Overlapping pair projectors on a tree of eight sites

Each site has d states, and Pᵢⱼ projects two sites on the pair state (i,j) = Σₖ|kk⟩/√d. Enclose the lowest eigenvalue E₀ of
  (a) H = −2P₁₂ − 2P₂₃ − 4P₃₄ − 3P₄₅ − 3P₅₆ − 4P₅₇ − 4P₇₈, with d = 4
  (b) H = −4P₁₂ − 3P₂₃ − 4P₃₄ − P₄₅ − 4P₅₆ − 3P₅₇ − 3P₇₈, with d = 3
  (c) H = −P₁₂ − P₂₃ − P₃₄ − P₄₅ − P₅₆ − P₅₇ − P₇₈, with d = 3
  (d) H = −3P₁₂ − 4P₂₃ − 2P₃₄ − 4P₄₅ − 3P₅₆ − 4P₅₇ − 4P₇₈, with d = 4

Bounds, including intermediate ones, are rounded outwards (lower ones down, upper ones up). Percentages come from the rounded numbers as printed.

(a) Giving each term its own lowest eigenvalue, E₀ ≥ −22. Two projectors that share a site obey PP′P = P/d², so their ranges overlap by 1/d. Divide each bond's coupling into weights w for its two ends. Around one site, Σ wP is then at most the top eigenvalue of the Gram matrix with diagonal w and other entries √(ww′)/d. That matrix is diagonal plus rank one, so a number λ, no less than any w, is at least that eigenvalue if Σ w/(dλ − (d − 1)w) ≤ 1. Split −H into the left sides of
  2P₁₂ + P₂₃ ≤ 2.12, as 2/2.48 + 1/5.48 ≤ 0.9890
  P₂₃ + (3/2)P₃₄ ≤ 1.65, as 1/3.6 + 1.5/2.1 ≤ 0.9921
  (5/2)P₃₄ + (3/2)P₄₅ ≤ 2.7, as 2.5/3.3 + 1.5/6.3 ≤ 0.9957
  (3/2)P₄₅ + 3P₅₆ + (3/2)P₅₇ ≤ 3.38, as 1.5/9.02 + 3/4.52 + 1.5/9.02 ≤ 0.9964
  (5/2)P₅₇ + 4P₇₈ ≤ 4.34, as 2.5/9.86 + 4/5.36 ≤ 0.9999
So E₀ ≥ −14.19.

For an upper bound, take 4a + b with a = (1,2)(3,4)(5,6)(7,8), b = (1,2)(3,4)(5,7)(6,8). Two such products, drawn together, form loops, and overlap by d^(loops − pairs). Pᵢⱼ multiplies that by 1 if i and j are an odd number of steps apart on a loop, by 1/d if an even number, and by 1/d² if on different loops. So
  ⟨a|H|a⟩ = −(13 + 9/16) = −217/16
  ⟨a|b⟩ = 1/4, ⟨a|H|b⟩ = −(1/4)(17 + 5/16) = −277/64
  ⟨b|H|b⟩ = −(10 + 12/16) = −43/4
and ⟨H⟩ = [16·(−217/16) + 8·(−277/64) − 43/4]/[16 + 8·(1/4) + 1] = −2099/152 ≤ −13.8092.

Hence −14.19 ≤ E₀ ≤ −13.8092, a gap of 3.1% of the trial energy's depth below the spectrum's mean (at −11/8).

(b) Term by term, E₀ ≥ −22. Split −H into the left sides of
  4P₁₂ + (3/2)P₂₃ ≤ 4.25, as 4/4.75 + 1.5/9.75 ≤ 0.9960
  (3/2)P₂₃ + 4P₃₄ ≤ 4.25, as 1.5/9.75 + 4/4.75 ≤ 0.9960
  P₄₅ + 4P₅₆ + (3/2)P₅₇ ≤ 4.42, as 1/11.26 + 4/5.26 + 1.5/10.26 ≤ 0.9955
  (3/2)P₅₇ + 3P₇₈ ≤ 3.29, as 1.5/6.87 + 3/3.87 ≤ 0.9936
So E₀ ≥ −16.21.

For an upper bound, take 4a + b with a = (1,2)(3,4)(5,6)(7,8), b = (1,2)(3,4)(5,7)(6,8). So
  ⟨a|H|a⟩ = −(15 + 7/9) = −142/9
  ⟨a|b⟩ = 1/3, ⟨a|H|b⟩ = −(1/3)(18 + 4/9) = −166/27
  ⟨b|H|b⟩ = −(11 + 11/9) = −110/9
and ⟨H⟩ = [16·(−142/9) + 8·(−166/27) − 110/9]/[16 + 8·(1/3) + 1] = −8474/531 ≤ −15.9585.

Hence −16.21 ≤ E₀ ≤ −15.9585, a gap of 1.9% of the trial energy's depth below the spectrum's mean (at −22/9). Numerically (uncertified) E₀ ≈ −16.1275, so the upper bound has 67% of the slack.

(c) Term by term, E₀ ≥ −7. Split −H into the left sides of
  P₁₂ + (1/2)P₂₃ ≤ 1.1, as 1/1.3 + 0.5/2.3 ≤ 0.9867
  (1/2)P₂₃ + (1/2)P₃₄ ≤ 2/3, as 0.5/1 + 0.5/1 = 1
  (1/2)P₃₄ + (1/2)P₄₅ ≤ 2/3, as 0.5/1 + 0.5/1 = 1
  (1/2)P₄₅ + P₅₆ + (1/2)P₅₇ ≤ 1.21, as 0.5/2.63 + 1/1.63 + 0.5/2.63 ≤ 0.9938
  (1/2)P₅₇ + P₇₈ ≤ 1.1, as 0.5/2.3 + 1/1.3 ≤ 0.9867
So E₀ ≥ −1423/300 ≥ −4.7434.

For an upper bound, take 3a + b + c with a = (1,2)(3,4)(5,6)(7,8), b = (1,2)(3,4)(5,7)(6,8), c = (1,2)(3,6)(4,5)(7,8). So
  ⟨a|H|a⟩ = −(4 + 3/9) = −13/3
  ⟨a|b⟩ = 1/3, ⟨a|H|b⟩ = −(1/3)(5 + 2/9) = −47/27
  ⟨a|c⟩ = 1/3, ⟨a|H|c⟩ = −(1/3)(5 + 2/9) = −47/27
  ⟨b|H|b⟩ = −(3 + 4/9) = −31/9
  ⟨b|c⟩ = 1/9, ⟨b|H|c⟩ = −(1/9)(6 + 1/9) = −55/81
  ⟨c|H|c⟩ = −(3 + 4/9) = −31/9
and ⟨H⟩ = [9·(−13/3) + 6·(−47/27) + 6·(−47/27) − 31/9 + 2·(−55/81) − 31/9]/[9 + 6·(1/3) + 6·(1/3) + 1 + 2·(1/9) + 1] = −5519/1233 ≤ −4.4760.

Hence −4.7434 ≤ E₀ ≤ −4.4760, a gap of 7.2% of the trial energy's depth below the spectrum's mean (at −7/9). Numerically E₀ ≈ −4.5640, so the lower bound has 67% of the slack.

(d) Term by term, E₀ ≥ −24. Split −H into the left sides of
  3P₁₂ + 3P₂₃ ≤ 3.75, as 3/6 + 3/6 = 1
  P₂₃ + P₃₄ ≤ 1.25, as 1/2 + 1/2 = 1
  P₃₄ + P₄₅ ≤ 1.25, as 1/2 + 1/2 = 1
  3P₄₅ + 3P₅₆ + (3/2)P₅₇ ≤ 3.98, as 3/6.92 + 3/6.92 + 1.5/11.42 ≤ 0.9985
  (5/2)P₅₇ + 4P₇₈ ≤ 4.34, as 2.5/9.86 + 4/5.36 ≤ 0.9999
So E₀ ≥ −14.57.

For an upper bound, take 2a + b + c with a = (1,2)(3,4)(5,6)(7,8), b = (1,2)(3,6)(4,5)(7,8), c = (1,4)(2,3)(5,6)(7,8). So
  ⟨a|H|a⟩ = −(12 + 12/16) = −51/4
  ⟨a|b⟩ = 1/4, ⟨a|H|b⟩ = −(1/4)(16 + 8/16) = −33/8
  ⟨a|c⟩ = 1/4, ⟨a|H|c⟩ = −(1/4)(16 + 8/16) = −33/8
  ⟨b|H|b⟩ = −(11 + 13/16) = −189/16
  ⟨b|c⟩ = 1/16, ⟨b|H|c⟩ = −(1/16)(20 + 4/16) = −81/64
  ⟨c|H|c⟩ = −(11 + 13/16) = −189/16
and ⟨H⟩ = [4·(−51/4) + 4·(−33/8) + 4·(−33/8) − 189/16 + 2·(−81/64) − 189/16]/[4 + 4·(1/4) + 4·(1/4) + 1 + 2·(1/16) + 1] = −705/52 ≤ −13.5576.

Hence −14.57 ≤ E₀ ≤ −13.5576, a gap of 8.4% of the trial energy's depth below the spectrum's mean (at −3/2).